Seven electrons in a two-dimensional parabolic dot

N = 7 electrons have H = Σ½(pᵢ² + rᵢ²) + ΣV(rᵢⱼ) on ℝ², in oscillator units, with V = 0.25/r for each of 21 pair distances r. The ratio of the oscillator length to the effective Bohr radius is thus 0.25. E is the ground-state energy.

Bounds are rounded outwards (lower ones down, upper ones up), and the constants in the tangent bound in the safe direction. Gaps come from the printed numbers.

Filling shells gives 2 × 1 + 4 × 2 + 1 × 3 = 13 for V = 0, of which 12 is internal. Keeping fractions x of the internal kinetic energy and y of the trap leaves 12√(xy).

Tangent: convexity in r² gives 1/r ≥ 3/(2 × 2.1) − r²/(2 × 2.1³). Over 21 pairs that uses 7 × 0.25/2.1³ ≤ 0.18897 of the trap, so E ≥ 1 + 12√0.81103 + 7.875/2.1, at least 15.55.

Pairs: give them 0.1 of the kinetic energy and 0.29 of the trap, as 0.2p²/7 + 0.29r²/14 + 0.25/r each. Its levels are certified to be at least 0.2475 if even and 0.2568 if odd, and the Young diagram [2³,1] allows the most even pairs, (21 − 6)/2 = 7.5. So E ≥ 1 + 12√(0.9 × 0.71) + 7.5 × 0.2475 + 13.5 × 0.2568 ≥ 15.91. Giving them everything, as Hall and Post do, yields 14.79.

Onsager: centre a countercharge 7 on the centre of mass, ρ = 0, with surface density ∝ √(2.95² − ρ²). In the plane its potential is at least 5.25π(1 − ρ²/17.405)/2.95, and its self-energy is 14.7π/2.95. Spreading each electron on a sphere of radius 2.95/√21 costs at most √21/2.95. As field energy is positive, ΣV + 0.16061 × ½Σρᵢ² ≥ 0.25 × (23.482 − 10.874) up to rounding, so E ≥ 1 + 12√0.83939 + 3.152, at least 15.14.

From above, average the C(6, 1) determinants of least quanta at internal frequency Ω. By relative quanta q, with 1/r in units of √(πΩ/2):
q | pairs | ⟨1/r⟩ | product
0 | 21/4 | 1 | 5.250
1 | 12 | 1/2 | 6.000
2 | 9/4 | 1/2 | 1.125
3 | 3/2 | 3/8 | 0.563
The sum is 12.938, so the energy is 1 + 6(Ω + 1/Ω) + 4.054√Ω, and Ω = 0.86 gives E ≤ 16.90.

Relative to the shift 16.90 − 13, the gaps are 35% for the tangent, 25% for pairs and 45% for Onsager, so 15.91 ≤ E ≤ 16.90.

For other N:
N | free | tangent point | tangent bound | radius | Onsager | Ω | upper
3 | 4 | 1.8 | 4.42 | 2.95 | 4.21 | 0.9 | 4.69
6 | 10 | 2 | 11.92 | 2.85 | 11.51 | 0.86 | 12.94
8 | 16 | 2.2 | 19.29 | 3 | 18.90 | 0.85 | 21.01
14 | 36 | 2.5 | 45.48 | 3.25 | 45.84 | 0.82 | 50.39